3-state Potts model on the stacked triangular lattice, with J₁, J₂, J₃, J₃′ and J₄

The infinite stacked triangular lattice consists of the integer points (x, y, z), with metric R² = x² + xy + y² + 2z². Each site has one of 3 colours s, and H = Σ J δ(sᵢ, sⱼ), counting each pair once, with couplings labelled by symmetry class.

class | R² | example | pairs per site
1 | 1 | (0,0,0) to (1,0,0) | 3
2 | 2 | (0,0,0) to (0,0,1) | 1
3 | 3 | (0,0,0) to (1,0,1), Δz = ±1 | 6
3′ | 3 | (0,0,0) to (1,1,0), Δz = 0 | 3
4 | 4 | (0,0,0) to (2,0,0) | 3

Bound the ground-state energy per site, E₀, for (J₁, J₂, J₃, J₃′, J₄) = (8, 3, −1, 1, −1), (4, 3, 2, 2, 4), (8, −2, 5, 6, 1) and (6, 6, 5, 1, −6).

With spatial averages P = ⟨δ(sᵢ, sⱼ)⟩, the energy per site is E = 3J₁P₁ + J₂P₂ + 6J₃P₃ + 3J₃′P₃′ + 3J₄P₄. An inequality that holds in every state of a small cluster can be averaged over all the cluster's symmetry images. That makes it a linear constraint on these moments in any configuration, periodic or not. Below, a, b, c, … are the values on a cluster's sites, in order, and brackets give the classes of their pairs. Each step adds a constraint that the last optimum violates, and minimizes E again. The steps were picked from a wider search, with the final certificate known.

For (8, 3, −1, 1, −1), E = 24P₁ + 3P₂ − 6P₃ + 3P₃′ − 3P₄. Term by term, E ≥ −9 at the moments (P₁, P₂, P₃, P₃′, P₄) = (0, 0, 1, 0, 1).
On the triangle a (0,0,0), b (0,1,0), c (1,0,1) [ab in class 1; ac, bc in 3], weights 1, 1, −1 give ⟨Σ N²⟩ = 3 + 2P₁ − 4P₃ ≥ 1, or L₁ = 1 + P₁ − 2P₃ ≥ 0. Here N is the total weight of the sites of one colour, and 3 integers with a given sum have the least Σ N² when as equal as possible. It was −1 at the last optimum; now linear programming gives E ≥ −6 at (0, 0, 1/2, 0, 1).
On the rhombus a (0,0,0), b (1,0,0), c (0,1,0), d (1,1,0) [ab, ac, bc, bd, cd in 1; ad in 3′], unit weights give ⟨Σ N²⟩ = 4 + 10P₁ + 2P₃′ ≥ 4+1+1, or L₂ = −1 + 5P₁ + P₃′ ≥ 0. It was −1; now E ≥ −3 at (0, 0, 1/2, 1, 1).
On (0,0,0), (2,0,0), (0,1,0) [ac in 1; bc in 3′; ab in 4], weights 1, −1, 1 give ⟨Σ N²⟩ = 3 + 2P₁ − 2P₃′ − 2P₄ ≥ 1, or L₃ = 1 + P₁ − P₃′ − P₄ ≥ 0. It was −1; now E ≥ −2 at (1/6, 0, 7/12, 1/6, 1).
On the tetrahedron a (0,0,0), b (0,1,0), c (1,1,0), d (1,0,1) [ab, bc in 1; ad, bd, cd in 3; ac in 3′], weights 1, 1, 1, −1 give ⟨Σ N²⟩ = 4 + 4P₁ − 6P₃ + 2P₃′ ≥ 1+1, or L₄ = 1 + 2P₁ − 3P₃ + P₃′ ≥ 0. It was −1/4; now E ≥ −3/2 at (1/6, 0, 1/2, 1/6, 1).
The certificate is E + 3/2 = (7/2)L₂ + (5/2)L₃ + 2L₄ + 3P₂ + (1/2)(1 − P₄), in which no term is negative. From above, a search of periodic cells suggests colour 1 at (0,0,0); colour 2 at (0,1,1); otherwise colour 3, with periods (1,0,1), (1,0,−1), (0,2,0) (4-site cell). Per cell 2 of 12, 0 of 4, 12 of 24, 2 of 12 and 12 of 12 pairs are alike, which matches the optimum, so E₀ = −3/2.
Relative to the ordering energy (a uniformly random configuration’s energy minus this one’s), 7 + 3/2 = 17/2, the gap went 88%, 53%, 18%, 5.9%, 0, and dropping one constraint reopens it to 41% (L₂), 18% (L₃) or 5.9% (L₄). For general couplings the multipliers are (J₁ + 2J₃ + J₃′)/2 on L₂, (J₁ − 2J₃ − 5J₃′)/2 on L₃, −2J₃ on L₄, J₂ on P₂ and (2J₃ + 5J₃′ − J₁ − 6J₄)/2 on (1 − P₄). Varying J₄ alone, the proof holds for J₄ ≤ −5/6.

For (4, 3, 2, 2, 4), E = 12P₁ + 3P₂ + 12P₃ + 6P₃′ + 12P₄. With L₁ to L₄, E ≥ 12/5 at (1/5, 0, 0, 0, 0).
On a (0,0,0), b (1,0,0), c (2,0,0), d (0,2,0) [ab, bc in 1; bd in 3′; ac, ad, cd in 4], unit weights give ⟨Σ N²⟩ = 4 + 4P₁ + 2P₃′ + 6P₄ ≥ 4+1+1, or L₅ = −1 + 2P₁ + P₃′ + 3P₄ ≥ 0. It was −3/5; now E ≥ 24/5 at (1/5, 0, 0, 0, 1/5).
On a (−1,0,0), b (0,0,0), c (1,0,0), d (0,0,1) [ab, bc in 1; bd in 2; ad, cd in 3; ac in 4], unit weights give ⟨Σ N²⟩ = 4 + 4P₁ + 2P₂ + 4P₃ + 2P₄ ≥ 4+1+1, or L₆ = −1 + 2P₁ + P₂ + 2P₃ + P₄ ≥ 0. It was −2/5; now E ≥ 6 at (1/5, 2/5, 0, 0, 1/5).
On the tetrahedron a (0,0,0), b (2,0,0), c (0,1,0), d (1,0,1) [ac in 1; ad, bd, cd in 3; bc in 3′; ab in 4], unit weights give ⟨Σ N²⟩ = 4 + 2P₁ + 6P₃ + 2P₃′ + 2P₄ ≥ 4+1+1, or L₇ = −1 + P₁ + 3P₃ + P₃′ + P₄ ≥ 0. It was −3/5; now E ≥ 36/5 at (1/5, 0, 1/5, 0, 1/5).
On the rectangle a (0,0,0), b (1,0,0), c (0,0,1), d (1,0,1) [ab, cd in 1; ac, bd in 2; ad, bc in 3], unit weights give ⟨Σ N²⟩ = 4 + 4P₁ + 4P₂ + 4P₃ ≥ 4+1+1, or L₈ = −1 + 2P₁ + 2P₂ + 2P₃ ≥ 0. It was −1/5; now E ≥ 15/2 at (1/6, 1/6, 1/6, 1/6, 1/6).
On a (0,−1,0), b (−1,0,0), c (1,0,0), d (0,1,0), e (0,0,1) [ab, cd in 1; ae, be, ce, de in 3; ac, bd in 3′; ad, bc in 4], unit weights give ⟨Σ N²⟩ = 5 + 4P₁ + 8P₃ + 4P₃′ + 4P₄ ≥ 4+4+1, or L₉ = −1 + P₁ + 2P₃ + P₃′ + P₄ ≥ 0. It was −1/6; now E ≥ 8 at (1/3, 0, 1/6, 1/3, 0).
The certificate is E − 8 = 2L₅ + 2L₆ + 4L₉ + P₂. Take colour 1 where x − y + 3z ≡ 0, 1 mod 6; colour 2 for 2, 3; otherwise colour 3 (6-site cell). Per cell 6 of 18, 0 of 6, 6 of 36, 6 of 18 and 0 of 18 pairs are alike, which matches the optimum, so E₀ = 8.
Relative to the ordering energy, 15 − 8 = 7, the gap went 80%, 46%, 29%, 11%, 7.1%, 0, and dropping one constraint reopens it to 14% (L₅), 7.1% (L₆) or 7.1% (L₉). The simpler choice of colour 1 where x − y ≡ 0 mod 3; colour 2 for 1; otherwise colour 3 (3-site cell) has moments (0, 1, 0, 1, 0), so the certificate's nonzero term is P₂ = 1, and it lies 1 above the lower bound.

For (8, −2, 5, 6, 1), E = 24P₁ − 2P₂ + 30P₃ + 18P₃′ + 3P₄. With L₁ to L₉, E ≥ 26/5 at (1/5, 1, 0, 0, 4/5).
On the tetrahedron a (0,0,0), b (1,1,0), c (1,0,1), d (0,1,1) [cd in 1; ac, ad, bc, bd in 3; ab in 3′], unit weights give ⟨Σ N²⟩ = 4 + 2P₁ + 8P₃ + 2P₃′ ≥ 4+1+1, or L₁₀ = −1 + P₁ + 4P₃ + P₃′ ≥ 0. It was −4/5; now E ≥ 10 at (1/5, 1, 1/5, 0, 2/5).
On the regular tetrahedron a (1,−1,0), b (−1,0,0), c (0,1,0), d (0,0,1) [ad, bd, cd in 3; ab, ac, bc in 3′], unit weights give ⟨Σ N²⟩ = 4 + 6P₃ + 6P₃′ ≥ 4+1+1, or L₁₁ = −1 + 3P₃ + 3P₃′ ≥ 0. It was −2/5; now E ≥ 11 at (1/6, 1, 1/6, 1/6, 1/3).
On a (1,−1,0), b (0,0,0), c (2,0,0), d (0,1,0), e (1,0,1) [ab, bd in 1; ae, be, ce, de in 3; ac, ad, cd in 3′; bc in 4], unit weights give ⟨Σ N²⟩ = 5 + 4P₁ + 8P₃ + 6P₃′ + 2P₄ ≥ 4+4+1, or L₁₂ = −2 + 2P₁ + 4P₃ + 3P₃′ + P₄ ≥ 0. It was −1/6; now E ≥ 23/2 at (1/6, 1, 1/6, 1/6, 1/2).
On the centred hexagon a (1,0,0), b (2,0,0), c (0,1,0), d (1,1,0), e (2,1,0), f (0,2,0), g (1,2,0) [ab, ac, ad, bd, be, cd, cf, de, df, dg, eg, fg in 1; ae, af, bc, bg, cg, ef in 3′; ag, bf, ce in 4], weights 1, 1, 1, 2, 1, 1, 1 give ⟨Σ N²⟩ = 10 + 36P₁ + 12P₃′ + 6P₄ ≥ 9+9+4, or L₁₃ = −2 + 6P₁ + 2P₃′ + P₄ ≥ 0. It was −1/6; now E ≥ 12 at (1/6, 1, 1/6, 1/6, 2/3).
The certificate is E − 12 = 6L₁₀ + 2L₁₁ + 3L₁₃ + 2(1 − P₂). Take colour 1 where 5x − y ≡ 0, 1, 3, 10 mod 12; colour 2 for 6, 8, 9, 11; otherwise colour 3 (12-site cell). Per cell 6 of 36, 12 of 12, 12 of 72, 6 of 36 and 24 of 36 pairs are alike, which matches the optimum, so E₀ = 12.
Relative to the ordering energy, 73/3 − 12 = 37/3, the gap went 55%, 16%, 8.1%, 4.1%, 0, and dropping one constraint reopens it to 21% (L₁₀), 6.5% (L₁₁) or 4.1% (L₁₃). The simpler choice of colour 1 at (0,0,0), (0,2,0); colour 2 at (1,0,0), (0,1,0), (0,3,0); otherwise colour 3, with periods (0,0,1), (2,0,0), (−2,4,0) (8-site cell) has moments (1/6, 1, 1/6, 1/6, 5/6), so the certificate's nonzero term is L₁₃ = 1/6, and it lies 3·(1/6) = 1/2 above the lower bound.

For (6, 6, 5, 1, −6), E = 18P₁ + 6P₂ + 30P₃ + 3P₃′ − 18P₄. With L₁ to L₁₃, E ≥ −17/2 at (1/6, 1/6, 1/6, 1/6, 1).
On a (0,0,0), b (1,0,0), c (0,1,0), d (0,0,1), e (1,0,1) [ab, ac, bc, de in 1; ad, be in 2; ae, bd, cd, ce in 3], unit weights give ⟨Σ N²⟩ = 5 + 8P₁ + 4P₂ + 8P₃ ≥ 4+4+1, or L₁₄ = −1 + 2P₁ + P₂ + 2P₃ ≥ 0. It was −1/6; now E ≥ −15/2 at (1/6, 1/3, 1/6, 1/6, 1).
On a (2,−1,0), b (0,0,0), c (1,0,0), d (0,1,0), e (1,1,0), f (0,0,1), g (1,0,1), k (1,1,1) [ac, bc, bd, cd, ce, de, fg, gk in 1; bf, cg, ek in 2; ag, bg, cf, ck, df, dg, dk, eg in 3; ab, ae, be, fk in 3′; ad in 4; af, ak, bk, ef in a further class 5, with R² = 5], weights −1, 1, 1, 2, 1, 1, 1, 1 give ⟨Σ N²⟩ = 11 + 18P₁ + 6P₂ + 18P₃ − 4P₄ ≥ 9+4+4, or L₁₅ = −3 + 9P₁ + 3P₂ + 9P₃ − 2P₄ ≥ 0. It was −1; now E ≥ −20/3 at (5/9, 0, 0, 4/9, 1).
On a (1,−1,0), b (0,0,0), c (2,0,0), d (0,1,0), e (1,1,0) [ab, bd, ce, de in 1; ac, ad, be, cd in 3′; ae, bc in 4], weights 1, −1, 1, 1, −1 give ⟨Σ N²⟩ = 5 − 8P₁ + 8P₃′ − 4P₄ ≥ 1, or L₁₆ = 1 − 2P₁ + 2P₃′ − P₄ ≥ 0. It was −2/9; now E ≥ −13/2 at (1/2, 1/6, 0, 1/2, 1).
On a (0,0,0), b (1,0,0), c (2,0,0), d (0,1,0), e (1,1,0), f (1,−1,1), g (0,0,1), k (1,0,1), l (0,1,1) [ab, ad, bc, bd, be, ce, de, fg, fk, gk, gl, kl in 1; ag, bk, dl in 2; af, ak, al, bf, bg, bl, ck, dg, dk, ek, el in 3; ae, cd, fl in 3′; ac in 4; cf, cl, df, eg in 5; cg, ef in a further class 6, with R² = 6], weights 2, 1, −1, 1, 1, 1, 1, 1, 1 give ⟨Σ N²⟩ = 12 + 20P₁ + 8P₂ + 24P₃ + 4P₃′ − 4P₄ ≥ 9+9+4, or L₁₇ = −5 + 10P₁ + 4P₂ + 12P₃ + 2P₃′ − 2P₄ ≥ 0. It was −1/3; now E ≥ −6 at (1/2, 1/4, 0, 1/2, 1).
The certificate is E + 6 = (3/2)L₃ + (3/2)L₁₀ + (3/2)L₁₇ + 6P₃ + (27/2)(1 − P₄). Take colour 1 at (0,0,0), (0,0,1); colour 2 at (1,0,0), (0,1,0), (1,1,0); otherwise colour 3, with periods (2,0,0), (0,2,0), (0,0,2) (8-site cell). Per cell 12 of 24, 2 of 8, 0 of 48, 12 of 24 and 24 of 24 pairs are alike, which matches the optimum, so E₀ = −6.
Relative to the ordering energy, 13 + 6 = 19, the gap went 13%, 7.9%, 3.5%, 2.6%, 0, and dropping one constraint reopens it to 1.3% (L₃), 2.6% (L₁₀) or 2.6% (L₁₇). For general couplings the multipliers are (3J₁ − 2J₂ − 3J₃′)/2 on L₃, (3J₁ − 3J₂ + 3J₃′)/2 on L₁₀, J₂/4 on L₁₇, 3J₂ + 6J₃ − 6J₁ − 6J₃′ on P₃ and (J₂ + 3J₃′ − 3J₁ − 6J₄)/2 on (1 − P₄). Varying J₂ alone, the proof holds for 4 ≤ J₂ ≤ 7. Below 4 the structure is beaten by colour 1 at (0,0,0), (0,0,1); colour 2 at (0,1,0), (1,1,0), (1,1,1); otherwise colour 3, with periods (2,0,0), (0,2,0), (0,0,2) (8-site cell), with moments (1/6, 3/4, 1/6, 1/6, 1).

The searches whose results were kept took 0.7 s.